Ground-state bootstrap of three planar rotors with ferromagnetic coupling

The angles φⱼ have period 2π, and nⱼ = −i ∂/∂φⱼ has no cut-off. H = n₁² + n₂² + 0.5n₃² + V, with
  V = −6 cos(φ₁ − φ₃) − cos 2φ₂ − 6 cos(φ₂ − φ₃) − 2 cos 2φ₃.
Bound the ground energy E₀ on both sides.

Bounds are rounded outwards (lower ones down, upper ones up). Gaps and growth factors come from the printed numbers.

The ground state is invariant under (φ₁, φ₂, φ₃) → (−φ₁, −φ₂, −φ₃) and (φ₁, φ₂, φ₃) → (φ₁ + π, φ₂ + π, φ₃ + π). For an angle θ, write i[H, θ] = 2κm with [θ, m] = i, and V′ = i[m, V]. The stationarity of m sin tθ is the recursion 2κt⟨m cos tθ m⟩ = ⟨V′ sin tθ⟩ − ½κt³⟨cos tθ⟩. For instance, at t = 1:
  θ = φ₁ − φ₃: κ = 1.5, m = (2n₁ − n₃)/3, V′ = (18 sin(φ₁ − φ₃) + 6 sin(φ₂ − φ₃) − 4 sin 2φ₃)/3
    ⟨m cos θ m⟩ = (36 + 8⟨cos(φ₁ + φ₃)⟩ − 9⟨cos(φ₁ − φ₃)⟩ + 12⟨cos(φ₁ − φ₂)⟩ − 36⟨cos(2φ₁ − 2φ₃)⟩ − 12⟨cos(φ₁ + φ₂ − 2φ₃)⟩ − 8⟨cos(φ₁ − 3φ₃)⟩)/36
  θ = 2φ₂: κ = 4, m = 0.5n₂, V′ = sin 2φ₂ + 3 sin(φ₂ − φ₃)
    ⟨m cos θ m⟩ = (1 − 4⟨cos 2φ₂⟩ + 3⟨cos(φ₂ + φ₃)⟩ − ⟨cos 4φ₂⟩ − 3⟨cos(3φ₂ − φ₃)⟩)/16
  θ = φ₂ − φ₃: κ = 1.5, m = (2n₂ − n₃)/3, V′ = (6 sin(φ₁ − φ₃) + 4 sin 2φ₂ + 18 sin(φ₂ − φ₃) − 4 sin 2φ₃)/3
    ⟨m cos θ m⟩ = (36 + 12⟨cos(φ₁ − φ₂)⟩ + 16⟨cos(φ₂ + φ₃)⟩ − 9⟨cos(φ₂ − φ₃)⟩ − 12⟨cos(φ₁ + φ₂ − 2φ₃)⟩ − 8⟨cos(3φ₂ − φ₃)⟩ − 36⟨cos(2φ₂ − 2φ₃)⟩ − 8⟨cos(φ₂ − 3φ₃)⟩)/36

For a real periodic F, H is the local energy ε = (H exp F)/exp F plus a positive form in the operators ∂ⱼ − ∂ⱼF. Take
  F = 1.1 cos(φ₁ − φ₃) + 0.3 cos 2φ₂ + 0.7 cos(φ₂ − φ₃) + 0.4 cos 2φ₃
  ∂₁F = −1.1 sin(φ₁ − φ₃)
  ∂₂F = −0.6 sin 2φ₂ − 0.7 sin(φ₂ − φ₃)
  ∂₃F = 1.1 sin(φ₁ − φ₃) + 0.7 sin(φ₂ − φ₃) − 0.8 sin 2φ₃
  ε = −1.615 − 0.44 cos(φ₁ + φ₃) − 4.35 cos(φ₁ − φ₃) − 0.385 cos(φ₁ − φ₂) + 0.2 cos 2φ₂ − 0.7 cos(φ₂ + φ₃) − 4.95 cos(φ₂ − φ₃) − 1.2 cos 2φ₃ + 0.9075 cos(2φ₁ − 2φ₃) + 0.385 cos(φ₁ + φ₂ − 2φ₃) + 0.44 cos(φ₁ − 3φ₃) + 0.18 cos 4φ₂ + 0.42 cos(3φ₂ − φ₃) + 0.3675 cos(2φ₂ − 2φ₃) + 0.28 cos(φ₂ − 3φ₃) + 0.16 cos 4φ₃
A sum of squares proves ε ≥ −10.7, so E₀ ≥ −10.7. With more harmonics,
  F = 1.46 cos(φ₁ − φ₃) − 0.02 cos 2φ₂ + 0.67 cos(φ₂ + φ₃) + 1.31 cos(φ₂ − φ₃) + 0.11 cos 2φ₃ − 0.08 cos(2φ₁ − 2φ₃)
  ε = −3.25455 + 0.0176 cos 2φ₁ − 0.4891 cos(φ₁ + φ₂) − 0.1606 cos(φ₁ + φ₃) − 3.4596 cos(φ₁ − φ₃) − 0.9563 cos(φ₁ − φ₂) − 0.64115 cos 2φ₂ + 0.9133 cos(φ₂ + φ₃) − 4.0819 cos(φ₂ − φ₃) − 2.21885 cos 2φ₃ + 0.0536 cos(2φ₁ + φ₂ − φ₃) + 1.1187 cos(2φ₁ − 2φ₃) + 0.1048 cos(2φ₁ − φ₂ − φ₃) + 0.9563 cos(φ₁ + φ₂ − 2φ₃) + 0.1606 cos(φ₁ − 3φ₃) + 0.4891 cos(φ₁ − φ₂ − 2φ₃) + 0.0008 cos 4φ₂ − 0.0268 cos(3φ₂ + φ₃) − 0.0524 cos(3φ₂ − φ₃) + 0.336675 cos(2φ₂ + 2φ₃) + 1.287075 cos(2φ₂ − 2φ₃) + 0.0737 cos(φ₂ + 3φ₃) + 0.1441 cos(φ₂ − 3φ₃) + 0.0121 cos 4φ₃ − 0.3504 cos(3φ₁ − 3φ₃) − 0.1048 cos(2φ₁ + φ₂ − 3φ₃) − 0.0176 cos(2φ₁ − 4φ₃) − 0.0536 cos(2φ₁ − φ₂ − 3φ₃) + 0.0192 cos(4φ₁ − 4φ₃)
Now ε ≥ −10.32, so E₀ ≥ −10.32.

At level L, an operator O combines products of up to L of V's exponentials, and of up to L − 1 with one nⱼ. Every state has ⟨O†O⟩ ≥ 0, and the ground state is stationary and has ⟨O†[H, O]⟩ ≥ 0 too. The least and greatest ⟨H⟩ that they allow bound E₀, by exactly checked semidefinite duals. The gap is from the lower bound to the best trial energy, relative to the zero-point energy, E₀ − min V ≈ 5.53.

L | operators | lower, from ⟨O†O⟩ alone | lower | upper | gap | seconds
1 | 12 | −9.93 | −9.86 | none | 0.071 | 0.1
2 | 64 | −9.493 | −9.4759 | −8.23 | 0.0015 | 8

Trial states give E₀ ≤ −9.16 (a product state) and E₀ ≤ −9.4676 (all |nⱼ| ≤ 9). With constraints left out at level 2:

restriction | lower | distance from the best trial energy grows by
no exponential multiplies an nⱼ | −9.541 | ×8.8
only multiples of one term's angle | −9.483 | ×1.9
⟨O†[H, O]⟩ ≥ 0 only at level 1, stationarity kept | −9.492 | ×2.9
no new operator uses 2φ₂ | −9.483 | ×1.9
no new operator uses 2φ₃ | −9.504 | ×4.4

The constraints bound other means too. The last two columns are uncertified.

mean of | certified at level 2, with ⟨H⟩ ≤ the trial energy | an optimum of ⟨O†O⟩ ≥ 0 at level 1 | product state
cos(φ₁ − φ₃) | [0.8263, 0.8302] | 0.83 | 0.80
cos(φ₂ − φ₃) | [0.8441, 0.8473] | 0.85 | 0.82
cos 2φ₂ | [0.542, 0.554] | 0.56 | 0.59
cos 2φ₃ | [0.704, 0.720] | 0.71 | 0.78
n₁² | [0.724, 0.748] | 0.61 | 0.77
n₁n₂ | [−0.050, −0.036] | −0.039 | 0 within 10⁻⁴
n₃² | [1.802, 1.858] | 1.50 | 2.00

The harmonic approximation min V + ½Σω, with min V ≈ −15 and ω ≈ 2.23, 4.05, 5.53, gives −9.095, which is provably too high.